Rotational levels of ⁷Li³²S⁻ up to J = 80

For the ¹Σ⁺ state of ⁷Li³²S⁻, let ρ = r/(2.084 Å) > 0 be the scaled bond length and z = 1 − 1/ρ. At rotational quantum number J, in cm⁻¹,

H_J = 0.6746(−d²/dρ² + J(J + 1)/ρ²) + V, V = 146200z² − 109000z³ − 221000z⁴ − 148000z⁵ + 1900000z⁶.

The constant B = 0.6746 belongs to the reduced mass 5.7535 u. V was fitted to CCSD(T)/def2-TZVPPD energies from 1.74 to 2.64 Å (rms error 4 cm⁻¹ about its unrounded minimum) and made to keep a single well outside that range; the rounded numbers define H_J.

Bound the lowest eigenvalue E(J) for J ≤ 80, and the rotational constant B₀ = 0.6746⟨1/ρ²⟩ of the J = 0 state. All claims are about this model, not about experiment.

Bounds, including the coefficients of linear ones, the range of B₀'s percentage change and any figure marked "at least", are rounded outwards (lower ones down, upper ones up). Gaps and percentages come from the printed numbers.

By Sturm's theorem V ≥ 103120z² for all z < 1. The right side is Kratzer's potential, 103120/ρ² − 206240/ρ + 103120. Its 1/ρ² term joins the centrifugal one, leaving a Coulomb problem at any J. With g = 103120/0.6746 = 152860.955 and n = ½ + √(g + (J + ½)²),

E(J) ≥ 103120·(1 − g/n²).

At J = 0, n = 391.474685 and E ≥ 263.4; at J = 80, n = 399.675656 and E ≥ 4441.1. The curve 101900(z + 0.002)² − 2, also under V and with its own g = 151052.476, gives a lower bound β on the next level when n is raised by 1.

Trial functions ρ^p exp(−bρ) have rational moments. For J = 0 take p = 463.6 and b = 462, so that (927.2 − k)⟨zᵏ⁺¹⟩ = (3.2 − 2k)⟨zᵏ⟩ + k⟨zᵏ⁻¹⟩ and ⟨z⟩ = 0.00345, ⟨z²⟩ = 0.00108415, ⟨z³⟩ = 6.52×10⁻⁶, ⟨z⁴⟩ = 3.50×10⁻⁶, ⟨z⁵⟩ = 1.01×10⁻⁸ and ⟨z⁶⟩ = 1.89×10⁻⁸. The kinetic energy is 0.6746·462²/926.2 = 155.462 and ⟨V⟩ = 158.503 − 0.711 − 0.773 − 0.001 + 0.036. The sum ε, rounded up below, is an upper bound, and with the variance σ² Temple's lower bound is ε − σ²/(β − ε).

J | Kratzer's bound | p | b | ε | σ² | β | Temple's bound
0 | 263.4 | 463.6 | 462 | 312.52 | 91.3 | 783.3 | 312.32
20 | 544.8 | 462.5 | 460 | 593.70 | 94.3 | 1063.7 | 593.49
40 | 1353.8 | 461.1 | 456 | 1404.20 | 98.1 | 1869.5 | 1403.98
60 | 2665.5 | 458.4 | 449 | 2725.81 | 106 | 3175.9 | 2725.56
80 | 4441.1 | 452.3 | 437 | 4528.51 | 121 | 4943.8 | 4528.21

At J = 80 the gap between the bounds, relative to the rotational energy 4216, is 2.1% with Kratzer's curve (200 ms) and 0.0071% with Temple's (70 ms, given β). Mixing in the powers ρ^(p−2) to ρ^(p+2) gives [4528.42978, 4528.42995], or 4.0×10⁻⁶% (3 ms, given β, p and b), and with ρ^(p−4) to ρ^(p+4) the gap is 2.4×10⁻⁸% (5 ms). Those nine functions give 312.465417 ≤ E(0) ≤ 312.465418, 593.641810 ≤ E(20) ≤ 593.641811, 1404.142323 ≤ E(40) ≤ 1404.142325, 2725.741540 ≤ E(60) ≤ 2725.741541 and 4528.429927 ≤ E(80) ≤ 4528.429928.

H_J is linear in λ = J(J + 1), so E is a minimum of linear functions and concave in λ. It lies above the chord from λ = 0 to 6480, and below the line given by the J = 0 trial function, whose ⟨1/ρ²⟩ is 924²/(927.2·926.2). For all 81 values of J at once,

312.465 + 0.650611λ ≤ E(J) ≤ 312.52 + 0.670675λ.

At J = 40 (λ = 1640) this reads 1379.46704 ≤ E ≤ 1412.427. The chord loses 25 there, against 50 for Kratzer's curve.

B₀ is the slope at λ = 0, so it lies between the slopes of the chords on either side. The operator is just as well defined for the unphysical λ = ±¼. Thirteen functions give E ≥ 312.29772161 at λ = −¼, E ≤ 312.46541725 at 0 and E ≥ 312.63311248 at ¼, so 0.6707809 ≤ B₀ ≤ 0.6707826. Zero-point motion thus changes the rotational constant of ⁷Li³²S⁻ by −0.5662% to −0.5658%. Dunham's first-order estimate, with ω = 2√(0.6746·146200) and a₁ = −109000/146200 − 2, is B + 3B²(1 + a₁)/ω = 0.6708058, too high by at least 2.3×10⁻⁵.

Concavity also makes the rigid rotor E(0) + B₀λ an upper bound. Its certified excess, beside the usual centrifugal estimate (0.6746²/146200)λ², is:

J | excess | estimate
20 | [0.55158, 0.55230] | 0.54909
40 | [8.4037, 8.4066] | 8.3721
60 | [41.7819, 41.7882] | 41.6973
80 | [130.695, 130.707] | 130.7059

At J = 80 the estimate is not excluded.

Gaps and ratios use the printed bounds unless stated. Intermediate decimals and uncertified values are each rounded from full precision.